Which operators carry a lower bound: 6 electrons in 6 orbitals of the guanidinium ion with its N1–C, C–N3 and C–N4 bonds stretched to 1.85 Å

The guanidinium ion (CH₆N₃⁺, SMILES NC(N)=[NH2+], with its heavy atoms numbered from the left), with its N1–C, C–N3 and C–N4 bonds stretched from 1.33 to 1.85 Å. We keep 6 electrons in 6 delocalized RHF/cc-pVDZ orbitals, named by their main parts, and freeze the other 26. Filled in the mean field: 1 = σ(N1–C) + σ(C–N4), 2 = σ(N1–C) − σ(C–N4), 3 = p(N4). Empty: 4 = p(C), 5 = σ*(N1–C) − σ*(C–N4), 6 = σ*(N1–C) + σ*(C–N4).

Let a_p and b_p remove an up and a down electron from orbital p, and E_pq = a_p†a_q + b_p†b_q. Then H = Σ h_pq E_pq + ½ Σ (pq|rs) (E_pq E_rs − δ_qr E_ps) is defined by these rounded integrals, with h_pq = h_qp and (pq|rs) = (qp|rs) = (rs|pq). Any others are set to zero. That can drop small repulsion integrals, apart from their mean field, which we add to h. With that and the rounding, this H is only a model of the active space. Energies are in millihartree.
h11 = −2908, h22 = −2662, h33 = −2566, h44 = −2336, h55 = −2370, h66 = −2278, h12 = 218, h15 = 121, h16 = 109, h25 = 220, h26 = 36, h34 = 43, h56 = 264
(11|11) = 508, (11|22) = 447, (11|33) = 330, (11|44) = 455, (11|55) = 466, (11|66) = 463, (22|22) = 440, (22|33) = 346, (22|44) = 398, (22|55) = 438, (22|66) = 452, (33|33) = 610, (33|44) = 294, (33|55) = 375, (33|66) = 347, (44|44) = 523, (44|55) = 403, (44|66) = 448, (55|55) = 487, (55|66) = 455, (66|66) = 501
(12|12) = 129, (13|13) = 14, (14|14) = 52, (15|15) = 112, (16|16) = 55, (23|23) = 16, (24|24) = 12, (25|25) = 96, (26|26) = 119, (34|34) = 43, (35|35) = 15, (45|45) = 30, (46|46) = 19, (56|56) = 132
(11|15) = −89, (11|26) = −60, (11|34) = 32, (22|15) = −20, (22|26) = −23, (33|12) = −115, (33|15) = 39, (33|16) = −54, (33|25) = −116, (33|26) = 53, (33|34) = −92, (33|56) = −138, (44|15) = −105, (44|26) = −104, (44|34) = 56, (55|15) = −25, (66|15) = −41, (66|26) = −57, (66|34) = 20
(12|25) = 70, (12|34) = 26, (12|56) = 116, (13|14) = 16, (13|23) = −13, (13|45) = −14, (14|45) = −36, (15|26) = 93, (15|34) = −41, (16|25) = 57, (16|34) = 18, (16|56) = 32, (23|35) = −12, (24|46) = −12, (25|34) = 32, (25|56) = 93, (26|34) = −43, (34|56) = 36, (35|36) = −12

E₀ is the lowest energy of this finite-basis H for 6 electrons with total spin 0. ⟨H⟩ is linear in the moments γ_pq = ⟨E_pq⟩ and Γ(pq|rs) = ⟨E_pq E_rs⟩ − δ_qr γ_ps, the spin-free one- and two-electron reduced density matrices (RDMs). As H is real, we can take the state to be real, with γ_pq = γ_qp and Γ(pq|rs) = Γ(rs|pq) = Γ(qp|sr). Minimizing ⟨H⟩ over all values of the moments that meet a chosen set of necessary conditions is a semidefinite program, and gives a lower bound (the variational 2-RDM method, or bootstrap).

Our operators are the excitations E_pq, the triplet excitations M_pq = √6 b_p†a_q, the singlet pairs S_pq = b_q a_p + b_p a_q, the triplet pairs T_pq = √6 a_q a_p, the hole pairs S† and T†, and c_p = √2 a_p and c†. The square roots only clear fractions. Averaging a state over all directions of its spin leaves γ and Γ unchanged, so we always do so, for trial states too. Then γ and Γ determine the averages of our operators' products. Normal ordering gives
⟨E_pq†E_rs⟩ = δ_pr γ_qs + Γ(qp|rs)
⟨M_pq†M_rs⟩ = 3δ_pr γ_qs − Γ(qp|rs) − 2Γ(qs|rp)
⟨S_pq†S_rs⟩ = Γ(pr|qs) + Γ(ps|qr)

The N-representability conditions that we impose are:
- Sum rules, two for the number of electrons and one for the total spin: R = Σ γ_pp − 6, R_pq = Σ_r Γ(pq|rr) − 5γ_pq and V_pq = Σ_r Γ(pr|rq) + γ_pq are zero.
- Box bounds: 0 ≤ γ_pp ≤ 2, 0 ≤ Γ(pp|qq) ≤ 4, and any other γ is within ±1 and Γ within ±2.
- ⟨A†A⟩ ≥ 0 for each single operator A above.
- The square O†O has ⟨O†O⟩ ≥ 0 for every real combination O of the operators in a chosen basis, so that their moment matrix ⟨A†B⟩ is positive semidefinite. It has a block for each type of operator, and the constant 1 counts as type E. Complete blocks give the P (S, T), Q (S†, T†) and G (E, M) conditions.

This H is small enough to diagonalize, so we do that first. To make a trial state, we take the main kets of the exact lowest state, and optimize and round their amplitudes. This trial state, which we don't normalize, gives an upper bound. In its kets, pq creates the singlet pair a_p†b_q† + a_q†b_p†, and pp creates a_p†b_p†.
ψ = 200|11 22 33⟩ + 40|11 22 34⟩ − 20|11 33 55⟩ − 18|11 22 44⟩ − 18|11 33 66⟩ − 17|22 33 55⟩ + 14|11 26 34⟩ − 13|11 25 34⟩ + 12|12 33 56⟩ + 12|15 22 34⟩ − 8|22 33 44⟩ − 8|22 33 66⟩ − 6|11 25 33⟩ + 6|11 26 33⟩ + 5|15 22 33⟩ − 5|16 22 34⟩ − 4|11 22 55⟩ − 4|11 26 44⟩ − 4|22 34 55⟩ + 4|33 55 66⟩ + 3|11 22 56⟩ + 3|11 25 44⟩ + 3|12 34 55⟩ + 3|14 22 35⟩ − 3|15 26 33⟩ − 2|11 34 55⟩ − 2|11 34 56⟩ + 2|12 33 55⟩ − 2|15 22 44⟩ − 2|15 33 66⟩ − 2|15 34 66⟩ + 2|22 44 55⟩ − 2|26 34 55⟩ + |12 34 56⟩ − |12 44 56⟩ + |16 34 55⟩
Its energy is U ≈ −10630.890, and its correlation energy, counted from its first ket, is 91. The orbitals hold 1.95, 1.92, 1.87, 0.13, 0.08 and 0.06 electrons, each rounded separately. By the gap we mean U minus the lower bound, and by a gain or loss a rise or fall of the lower bound. We also use E₀ to judge our progress and decide when to stop.

We start with all 157 operators in the basis. The bound is then −10645.20, and the gap is 14.31. Adding the T1 and T2 conditions as well, ⟨O†O + OO†⟩ ≥ 0 for every cubic O, would leave 3.65. The question is which of our operators the bound needs, if we let the gap grow to a limit of about 73. Choices are made before rounding, and ties or very near ties are broken arbitrarily. Gains, losses and computed bounds follow from the rounded gaps, so a very small gain or loss shows as zero. Moments, matrix entries, weights and other diagnostics are each rounded from unrounded values, so they can disagree in the last digits, or show as zero when small. Numbers are computed in floating point unless they are called proved. Proved bounds are rounded outwards, and the windows between them come from the printed numbers, as do percentages. By the minimizer we mean the optimal moments, taken near their analytic centre if they aren't unique.

Leaving aside the smallest blocks:
block | operators | gap without it | gap with no other block
E | 37 | 369 | 105.5
M | 36 | 19.06 | 2373
S | 21 | 17.92 | 6189
S† | 21 | 19.93 | 5688
T | 15 | 14.39 | 12365
T† | 15 | 14.53 | 12308

The dual solution is a certificate: it writes ⟨H⟩ as the bound plus nonnegative terms, such as weighted squares. A term's slack is its value in ψ, so the slacks add up to the gap and show where the bound, or ψ, falls short. In a tight certificate, an operator's square can therefore have a large weight only if the operator nearly annihilates ψ. A certificate's split into squares isn't unique, so squares that we quote in different places can come from different splits.

These are some of the certificate's main squares:
weight | operator | slack
165 | E26 + 0.85 E15 + 0.61 E33 − 1.39 + … | 2.4
141 | E25 + 0.63 E16 + 0.55 E56 + 1.15 + … | 1.7
94 | E12 + 0.66 E56 − 0.61 E16 + 0.33 E21 + … | 1.4
85 | S12† + 0.24 S11† + 0.17 S22† + 0.15 S56† + … | 0.2
32 | S11† + 0.59 S22† − 0.44 S15† − 0.22 S25† + … | 0.9
32 | E34 − 0.59 E22 − 0.41 E33 + 1.55 + … | 0.8
22 | M44 + 0.89 M33 + 0.62 M15 + 0.58 M26 + … | 0.4
Since E26 takes an electron from the nearly empty orbital 6, it nearly annihilates ψ, and its square averages to only 0.067 there.
Since E25 takes an electron from the nearly empty orbital 5, it nearly annihilates ψ, and its square averages to only 0.055 there.
To see why S12† and S56† go together, note that S12†|12 33 56⟩ = −2 S56†|11 22 33⟩ and S12†|15 26 33⟩ = S56†|11 22 33⟩. In ψ, |12 33 56⟩, |15 26 33⟩ and |11 22 33⟩ have amplitudes 12, −3 and 200, so they cancel in S12† + 0.14 S56†. Its square averages to 0.0033 in ψ, against 0.034 for S12† alone.

Losses from leaving out sum rules instead: the R_pp → 0.00; the other R_pq → 0.00; the spin rules → 0.24; all but R → 0.67.

We first remove the whole of blocks T, T†, c and c†, which leaves a gap of 14.92. We then try removing each operator in turn, and drop E11, M11, M35, M36, M43, S13, S14, S23, S24, S34, S35, S36, S45, S46, S14†, S16†, S24†, S45† and S46†, which add little. That leaves a gap of 15.21. From here we remove one operator at a time. Removing an operator is like adding an infinite ε to its diagonal entry in the moment matrix. As ε grows, the bound falls at the rate Z, the operator's diagonal entry in the certificate's Gram matrix. But Z shrinks as other operators take over, at first over the range r = −Z/(dZ/dε). So Zr is a rough guide to the loss. It is usually too low, and far too low if the others can't take over fully. One extra solve gives Z and r for every operator, from the interior-point solver's Hessian on the central path at a barrier weight of gap/200. The first time, we try every removal by solving again. After that we try the four with the least Zr, five at random, and those that lost least when last tried. We take the one that loses least, and the tables show it with a random sample of the others that we tried.

Next we remove these, with the gap after each: S13† → 15.29; S23† → 15.36; S35† → 15.36; S36† → 15.36; E46 → 15.54; E32 → 15.59.

With 90 operators left, the gap is 15.59. We try 9 removals, and show 8.
operator | Z | r | Zr | loss
E44 | 12 | 0.037 | 0.44 | 0.83
M13 | 2.5 | 0.11 | 0.28 | 0.41
M31 | 0.62 | 0.23 | 0.14 | 0.20
M46 | 1.7 | 0.093 | 0.16 | 0.15
M52 | 0.42 | 1.1 | 0.46 | 0.60
M61 | 0.23 | 1.7 | 0.39 | 0.43
M63 | 0.11 | 1.3 | 0.14 | 0.17
S16 | 10 | 0.024 | 0.24 | 0.18
We remove M46.

Next we remove these, with the gap after each: M42 → 15.83; M32 → 15.89; S26† → 15.92; M31 → 16.03; M53 → 16.16; M63 → 16.25; M23 → 16.35.

With 82 operators left, the gap is 16.35. We try 10 removals, and show 7.
operator | Z | r | Zr | loss
E31 | 2.3 | 0.073 | 0.17 | 0.17
E64 | 9.4 | 0.079 | 0.74 | 1.45
M13 | 1.9 | 0.14 | 0.27 | 0.25
M25 | 17 | 0.071 | 1.2 | 2.39
M45 | 1.0 | 0.17 | 0.17 | 0.16
M66 | 10 | 0.024 | 0.24 | 0.26
S25† | 5.0 | 0.049 | 0.25 | 0.54
We remove M45.
The new minimizer has Γ(22|44) = 0.29 (0.23 in ψ) and Γ(26|44) = 0.10 (0.05 in ψ; coefficient −208 in ⟨H⟩, counting every term with this moment). For A = M24, B = M45, C = M54 and D = M64,
⟨A†A⟩ = 3γ44 − 2Γ(22|44) − Γ(24|42) = 0.099
⟨A†B⟩ = −3Γ(24|54) = 0.019, ⟨B†B⟩ = 3γ55 − 2Γ(44|55) − Γ(45|54) = 0.157
⟨A†C⟩ = −Γ(24|45) − 2Γ(25|44) = 0.112, ⟨B†C⟩ = −3Γ(45|45) = −0.093, ⟨C†C⟩ = 3γ44 − 2Γ(44|55) − Γ(45|54) = 0.394
⟨A†D⟩ = −Γ(24|46) − 2Γ(26|44) = −0.153, ⟨B†D⟩ = −3Γ(45|46) = 0.023, ⟨C†D⟩ = −2Γ(44|56) − Γ(45|64) = 0.052, ⟨D†D⟩ = 3γ44 − 2Γ(44|66) − Γ(46|64) = 0.499
So O = A − 0.4B − 0.4C + 0.4D has ⟨O†O⟩ = −0.014, against 0.052 in ψ.

With 81 operators left, the gap is 16.51. We try 9 removals, and show 7.
operator | Z | r | Zr | loss
E31 | 2.6 | 0.072 | 0.19 | 0.19
E43 | 7.2 | 4.8 | 35 | 72.8
E66 | 7.0 | 0.053 | 0.37 | 1.79
M13 | 2.0 | 0.13 | 0.26 | 0.27
M41 | 0.10 | 2.5 | 0.25 | 0.24
M62 | 0.54 | 1.6 | 0.86 | 1.36
S34† | 6.1 | 0.17 | 1.0 | 1.22
We remove E31, which moves an electron from σ(N1–C) + σ(C–N4) to p(N4).
The new minimizer has Γ(14|14) = −0.20 (−0.07 in ψ; coefficient 52 in ⟨H⟩) and Γ(14|41) = −0.149 (−0.124 in ψ; coefficient 52 in ⟨H⟩). For A = E14, B = E45, C = E31 and D = E41,
⟨A†A⟩ = γ44 + Γ(14|41) = 0.02906
⟨A†B⟩ = Γ(14|54) = −0.00086, ⟨B†B⟩ = γ55 + Γ(45|54) = 0.0726
⟨A†C⟩ = Γ(13|14) = 0.0310, ⟨B†C⟩ = Γ(13|45) = 0.0444, ⟨C†C⟩ = γ11 + Γ(13|31) = 0.1713
⟨A†D⟩ = Γ(14|14) = −0.2031, ⟨B†D⟩ = γ15 + Γ(14|45) = 0.0931, ⟨C†D⟩ = Γ(13|41) = −0.3401, ⟨D†D⟩ = γ11 + Γ(14|41) = 1.781
So O = A − 0.4B + 0.3C + 0.2D has ⟨O†O⟩ = −0.0010, against 0.033 in ψ.

Next we remove M64, which leaves a gap of 16.94.

With 79 operators left, the gap is 16.94. We try 13 removals, and show 6.
operator | Z | r | Zr | loss
E36 | 7.9 | 0.063 | 0.50 | 1.03
M13 | 1.8 | 0.13 | 0.23 | 0.22
M16 | 8.3 | 0.054 | 0.45 | 1.07
M22 | 5.2 | 0.049 | 0.25 | 0.50
M66 | 10 | 0.026 | 0.26 | 0.45
S25† | 4.4 | 0.049 | 0.22 | 0.57
We remove M13, which moves an electron from p(N4) to σ(N1–C) + σ(C–N4) and flips its spin. That makes the constant matter more: its loss rises from 34.7 to 52.8.
The new minimizer has Γ(11|44) = 0.29 (0.24 in ψ) and Γ(14|14) = −0.20 (−0.07 in ψ; coefficient 52 in ⟨H⟩). For A = M14, B = M13, C = M54 and D = M41,
⟨A†A⟩ = 3γ44 − 2Γ(11|44) − Γ(14|41) = 0.104
⟨A†B⟩ = 3γ34 − 2Γ(11|34) − Γ(13|41) = 0.045, ⟨B†B⟩ = 3γ33 − 2Γ(11|33) − Γ(13|31) = 0.140
⟨A†C⟩ = −Γ(14|45) − 2Γ(15|44) = −0.087, ⟨B†C⟩ = −Γ(13|45) − 2Γ(15|43) = 0.047, ⟨C†C⟩ = 3γ44 − 2Γ(44|55) − Γ(45|54) = 0.41
⟨A†D⟩ = −3Γ(14|14) = 0.614, ⟨B†D⟩ = −3Γ(13|14) = −0.10, ⟨C†D⟩ = −3Γ(14|54) = 0.00, ⟨D†D⟩ = 3γ11 − 2Γ(11|44) − Γ(14|41) = 5.35
So O = A − 0.4B + 0.3C − 0.12D has ⟨O†O⟩ = −0.016, against 0.051 in ψ.

Next we remove these, with the gap after each: M41 → 17.32; M14 → 17.34; M24 → 17.34; M54 → 17.34; M66 → 17.60; M22 → 17.98.

With 72 operators left, the gap is 17.98. We try 11 removals, and show 8.
operator | Z | r | Zr | loss
E16 | 112 | 0.20 | 22 | 32.9
E64 | 11 | 0.14 | 1.5 | 2.52
M12 | 15 | 0.14 | 2.1 | 3.48
M16 | 6.0 | 0.068 | 0.41 | 1.09
M33 | 11 | 0.19 | 2.1 | 2.38
S12 | 1.1 | 0.64 | 0.70 | 0.72
S16 | 12 | 0.042 | 0.50 | 0.56
S25† | 4.6 | 0.050 | 0.23 | 0.59
We remove S16. That makes E33 matter more: its loss rises from 295 to 393.
The new minimizer has Γ(14|64) = −0.16 (0.00 in ψ; coefficient 0 in ⟨H⟩), Γ(11|66) = 0.10, Γ(16|61) = −0.06 and Γ(44|44) = 0.05. For O = S16 + 0.9 S44,
⟨O†O⟩ = [Γ(11|66) + Γ(16|61)] + 1.62Γ(44|44) + 3.6Γ(14|64) = 0.04 + 0.08 − 0.58 = −0.46, against 0.073 in ψ.

Next we remove these, with the gap after each: E45 → 19.06; S25 → 19.57.

With 69 operators left, the gap is 19.57. We try 11 removals, and show 6.
operator | Z | r | Zr | loss
E43 | 7.5 | 6.3 | 47 | 83.4
M34 | 11 | 0.16 | 1.8 | 4.94
M55 | 2.8 | 0.091 | 0.25 | 1.64
M61 | 0.14 | 2.6 | 0.36 | 0.51
S55 | 18 | 0.10 | 1.8 | 32.0
S15† | 32 | 0.086 | 2.8 | 55.5
We remove M61.

With 68 operators left, the gap is 20.08. We try 14 removals, and show 6.
operator | Z | r | Zr | loss
E42 | 0.45 | 1.2 | 0.54 | 0.77
E61 | 2.0 | 2.1 | 4.2 | 7.09
E63 | 1.0 | 1.1 | 1.1 | 1.84
M15 | 13 | 0.19 | 2.5 | 4.61
M16 | 3.2 | 0.075 | 0.24 | 0.50
S33 | 0.35 | 1.8 | 0.63 | 0.84
We remove M16. That makes E33 matter more: its loss rises from 420 to 1002.
The new minimizer has Γ(13|46) = 0.04 (−0.01 in ψ; coefficient 0 in ⟨H⟩) and Γ(13|36) = 0.09 (0.01 in ψ; coefficient 0 in ⟨H⟩). For A = M16, B = M34 and C = M33,
⟨A†A⟩ = 3γ66 − 2Γ(11|66) − Γ(16|61) = 0.07
⟨A†B⟩ = −2Γ(13|46) − Γ(16|43) = −0.09, ⟨B†B⟩ = 3γ44 − 2Γ(33|44) − Γ(34|43) = 0.12
⟨A†C⟩ = −2Γ(13|36) − Γ(16|33) = −0.11, ⟨B†C⟩ = 3γ34 − 3Γ(33|34) = −0.17, ⟨C†C⟩ = 3γ33 − 3Γ(33|33) = 0.49
So O = A + 0.9B + 0.5C has ⟨O†O⟩ = −0.14, against 0.057 in ψ.

Next we remove E42, which leaves a gap of 21.01.

With 66 operators left, the gap is 21.01. We try 10 removals, and show 5.
operator | Z | r | Zr | loss
E12 | 129 | 0.25 | 32 | 32.8
E34 | 42 | 0.78 | 33 | 154.1
E36 | 4.0 | 0.068 | 0.27 | 0.55
M52 | 0.21 | 2.4 | 0.50 | 0.70
S33 | 0.40 | 1.8 | 0.72 | 1.07
We remove E36.
The new minimizer has Γ(36|45) = 0.17 (0.01 in ψ; coefficient 0 in ⟨H⟩), Γ(36|46) = 0.13 (0.00 in ψ; coefficient 0 in ⟨H⟩), γ44 = 0.21, γ66 = 0.08, Γ(36|63) = −0.03, Γ(45|54) = −0.03, Γ(45|64) = −0.03 and Γ(46|64) = −0.05. For O = E36 − 0.6 E54 − 0.5 E64,
⟨O†O⟩ = [γ66 + Γ(36|63)] + 0.36[γ44 + Γ(45|54)] + 0.25[γ44 + Γ(46|64)] − 1.2Γ(36|45) − Γ(36|46) + 0.6Γ(45|64) = 0.05 + 0.06 + 0.04 − 0.20 − 0.13 − 0.02 = −0.20, against 0.084 in ψ.

Next we remove M52, which leaves a gap of 22.35.

With 64 operators left, the gap is 22.35. We try 10 removals, and show 7.
operator | Z | r | Zr | loss
E51 | 8.3 | 2.2 | 18 | 32.1
E66 | 7.5 | 0.092 | 0.69 | 53.1
M25 | 6.3 | 0.26 | 1.6 | 4.06
M55 | 2.4 | 0.15 | 0.36 | 1.54
M62 | 0.20 | 2.5 | 0.50 | 0.68
S33 | 0.39 | 1.6 | 0.62 | 0.81
S25† | 5.8 | 0.12 | 0.70 | 1.08
We remove M62.

With 63 operators left, the gap is 23.03. We try 11 removals, and show 8.
operator | Z | r | Zr | loss
E14 | 59 | 0.26 | 15 | 55.2
E41 | 0.71 | 1.2 | 0.85 | 1.54
M12 | 18 | 0.22 | 4.0 | 6.42
M51 | 0.39 | 3.2 | 1.2 | 1.96
M55 | 2.4 | 0.15 | 0.36 | 1.44
S12 | 1.5 | 0.89 | 1.3 | 1.86
S33 | 0.39 | 1.6 | 0.62 | 0.76
S44 | 15 | 0.18 | 2.7 | 96.3
We remove S33, which takes a singlet pair from p(N4).
The new minimizer has Γ(14|14) = −0.22 (−0.07 in ψ; coefficient 52 in ⟨H⟩) and Γ(14|54) = 0.015 (−0.002 in ψ; coefficient −72 in ⟨H⟩). For A = S44, B = S15, C = S11 and D = S33,
⟨A†A⟩ = 2Γ(44|44) = 0.096
⟨A†B⟩ = 2Γ(14|54) = 0.029, ⟨B†B⟩ = Γ(11|55) + Γ(15|51) = 0.063
⟨A†C⟩ = 2Γ(14|14) = −0.45, ⟨B†C⟩ = 2Γ(11|15) = 0.14, ⟨C†C⟩ = 2Γ(11|11) = 3.82
⟨A†D⟩ = 2Γ(34|34) = −0.39, ⟨B†D⟩ = 2Γ(13|53) = 0.01, ⟨C†D⟩ = 2Γ(13|13) = 0.07, ⟨D†D⟩ = 2Γ(33|33) = 3.26
So O = A − 0.6B + 0.1C + 0.1D has ⟨O†O⟩ = −0.030, against 0.033 in ψ.

Next we remove these, with the gap after each: S25† → 24.81; E64 → 26.44; E24 → 26.68; E63 → 27.47; E41 → 29.14; M51 → 30.9; S12 → 32.7; S56 → 34.2.

With 54 operators left, the gap is 34.2. We try 9 removals, and show 8.
operator | Z | r | Zr | loss
1 | 785 | 0.031 | 24 | 447
E43 | 8.9 | 5.3 | 47 | 91.8
E66 | 13 | 0.10 | 1.3 | 53.5
M33 | 18 | 0.40 | 7.2 | 11.0
M34 | 12 | 0.13 | 1.6 | 2.5
S26 | 12 | 0.13 | 1.6 | 48.7
S34† | 12 | 0.35 | 4.2 | 121.1
S66† | 0.69 | 2.3 | 1.6 | 2.8
We remove M34, which moves an electron from p(C) to p(N4) and flips its spin.
The new minimizer has Γ(35|54) = −0.52 (−0.01 in ψ; coefficient 0 in ⟨H⟩), γ44 = 0.25, γ55 = 0.12, Γ(33|44) = 0.20, Γ(34|43) = 0.20, Γ(34|55) = −0.02 and Γ(55|55) = 0.09. For O = M34 − M55,
⟨O†O⟩ = [3γ44 − 2Γ(33|44) − Γ(34|43)] + [3γ55 − 3Γ(55|55)] + 2[Γ(34|55) + 2Γ(35|54)] = 0.15 + 0.09 − 2.12 = −1.88, against 0.19 in ψ.

Next we remove M55, which leaves a gap of 37.1.

With 52 operators left, the gap is 37.1. We try 13 removals, and show 9.
operator | Z | r | Zr | loss
E15 | 150 | 0.61 | 92 | 223.6
E21 | 44 | 0.22 | 10 | 24.1
E43 | 8.9 | 4.7 | 42 | 92.0
E44 | 20 | 0.11 | 2.2 | 57.2
E53 | 0.86 | 0.94 | 0.81 | 0.7
E66 | 12 | 0.11 | 1.3 | 55.1
M21 | 5.7 | 0.36 | 2.1 | 4.1
M25 | 7.4 | 0.41 | 3.0 | 6.9
M33 | 20 | 0.77 | 15 | 16.4
We remove E53.
The new minimizer has γ33 = 1.730 (1.87 in ψ), Γ(23|45) = −0.063 (−0.01 in ψ; coefficient 0 in ⟨H⟩), Γ(23|35) = 0.20 (0.07 in ψ; coefficient −24 in ⟨H⟩), γ34 = 0.38, γ44 = 0.25, Γ(23|32) = −1.698, Γ(35|53) = −0.01, Γ(35|54) = −0.12 and Γ(45|54) = −0.12. For O = E23 + 0.6 E54 − 0.2 E53,
⟨O†O⟩ = [γ33 + Γ(23|32)] + 0.36[γ44 + Γ(45|54)] + 0.04[γ33 + Γ(35|53)] + 1.2Γ(23|45) − 0.4Γ(23|35) − 0.24[γ34 + Γ(35|54)] = 0.032 + 0.047 + 0.069 − 0.076 − 0.080 − 0.062 = −0.070, against 0.067 in ψ.

Next we remove S66†, which leaves a gap of 41.1.

With 50 operators left, the gap is 41.1. We try 11 removals, and show 5.
operator | Z | r | Zr | loss
E16 | 120 | 0.61 | 73 | 90.5
E44 | 16 | 0.13 | 2.1 | 55.9
M15 | 12 | 0.27 | 3.2 | 4.4
M21 | 4.6 | 0.33 | 1.5 | 3.0
S26 | 13 | 0.17 | 2.2 | 50.0
We remove M21, which moves an electron from σ(N1–C) + σ(C–N4) to σ(N1–C) − σ(C–N4) and flips its spin.
The new minimizer has Γ(15|62) = 0.088 (0.056 in ψ; coefficient 186 in ⟨H⟩) and Γ(16|52) = 0.045 (0.022 in ψ; coefficient 114 in ⟨H⟩). For A = M12, B = M21, C = M56 and D = M65,
⟨A†A⟩ = 3γ22 − 2Γ(11|22) − Γ(12|21) = 0.13
⟨A†B⟩ = −3Γ(12|12) = −0.10, ⟨B†B⟩ = 3γ11 − 2Γ(11|22) − Γ(12|21) = 0.17
⟨A†C⟩ = −Γ(12|65) − 2Γ(15|62) = −0.13, ⟨B†C⟩ = −Γ(12|56) − 2Γ(16|52) = −0.05, ⟨C†C⟩ = 3γ66 − 2Γ(55|66) − Γ(56|65) = 0.25
⟨A†D⟩ = −Γ(12|56) − 2Γ(16|52) = −0.05, ⟨B†D⟩ = −Γ(12|65) − 2Γ(15|62) = −0.13, ⟨C†D⟩ = −3Γ(56|56) = −0.13, ⟨D†D⟩ = 3γ55 − 2Γ(55|66) − Γ(56|65) = 0.34
So O = A + 0.9B + 0.8C + 0.6D has ⟨O†O⟩ = −0.24, against 0.061 in ψ.

Next we remove M65, which leaves a gap of 47.3.

With 48 operators left, the gap is 47.3. We try 14 removals, and show 8.
operator | Z | r | Zr | loss
E14 | 46 | 0.29 | 13 | 111.8
E16 | 119 | 0.57 | 68 | 86.3
E61 | 4.7 | 2.0 | 9.4 | 16.8
M15 | 11 | 0.27 | 3.0 | 4.1
M44 | 21 | 0.62 | 13 | 11.3
S15 | 14 | 0.28 | 3.9 | 11.3
S22 | 2.1 | 2.1 | 4.4 | 6.2
S22† | 13 | 0.17 | 2.2 | 34.1
We remove M15.

With 47 operators left, the gap is 51.4. We try 12 removals, and show 7.
operator | Z | r | Zr | loss
E25 | 163 | 1.1 | 179 | 224.8
E56 | 137 | 0.35 | 48 | 94.6
M12 | 21 | 0.31 | 6.5 | 7.0
S11 | 2.2 | 2.5 | 5.5 | 9.6
S22 | 2.3 | 2.1 | 4.8 | 7.1
S26 | 15 | 0.13 | 2.0 | 48.6
S55† | 1.6 | 2.2 | 3.5 | 32.4
We remove M12, which moves an electron from σ(N1–C) − σ(C–N4) to σ(N1–C) + σ(C–N4) and flips its spin.

Next we remove S22, which leaves a gap of 67.8.

Every removal that we try now would take the gap past our limit, so we stop. A check of all the removals shows that the cheapest, of S11, would raise it to 75.7. We end with these 45 operators, for which the bound is −10698.7 and the gap is 67.8:
Block E: all but E11, E24, E31, E32, E36, E41, E42, E45, E46, E53, E63 and E64
Block M: M25, M26, M33, M44, M56
Block S: S11, S15, S26, S44, S55, S66
Block S†: S11†, S12†, S15†, S22†, S33†, S34†, S44†, S55†, S56†

Losses don't add. Two operators that can stand in for each other lose more together than the sum, and two that need each other lose less. We try a random 40 of the 601 pairs that share an orbital or a block. These are the three that lose most relative to the sum, the two that lose least, and two more at random:
A | B | without A | without B | without both
E12 | E43 | 45.9 | 91.9 | 275
E21 | E61 | 45.8 | 17.1 | 72.7
E34 | S44† | 229.5 | 42.3 | 381
E35 | E51 | 101.1 | 34.3 | 137.2
E52 | E54 | 43.9 | 189.2 | 227.6
E55 | E65 | 384 | 71.0 | 425
E55 | E66 | 384 | 53.0 | 405

The sum-of-squares certificate for the conditions that we chose, rounded to rational numbers and verified in exact arithmetic, proves E₀ ≥ −10698.8. These are some of its main squares:
weight | operator | slack
201 | E26 + 0.4 E15 + 0.36 E33 − 1.05 + … | 11
183 | E25 + 0.47 E65 + 0.45 E56 + 0.9 + … | 6
150 | E15 + 0.34 E33 + 0.28 E55 − 0.96 + … | 4
126 | E12 + 0.54 E56 − 0.44 E33 + 1.01 + … | 4
60 | E22 + 0.62 E55 + 0.48 E66 − 2.71 + … | 3
29 | M33 + 0.76 M44 + 0.51 M25 + 0.21 M56 + … | 2
The sum M33 + M44 is √6 times the spin-lowering operator of p(N4) and p(C) together, whose spins largely cancel: its square averages to 0.0045 in ψ, against 0.34 for M33 alone.

With the trial state, we have proved −10698.8 ≤ E₀ ≤ −10630.8, a window of 68.0, or 75% of ψ's correlation energy. Our earlier diagonalization gave E₀ ≈ −10632.8, so the lower bound is off by 66.0 and the upper by 2.0.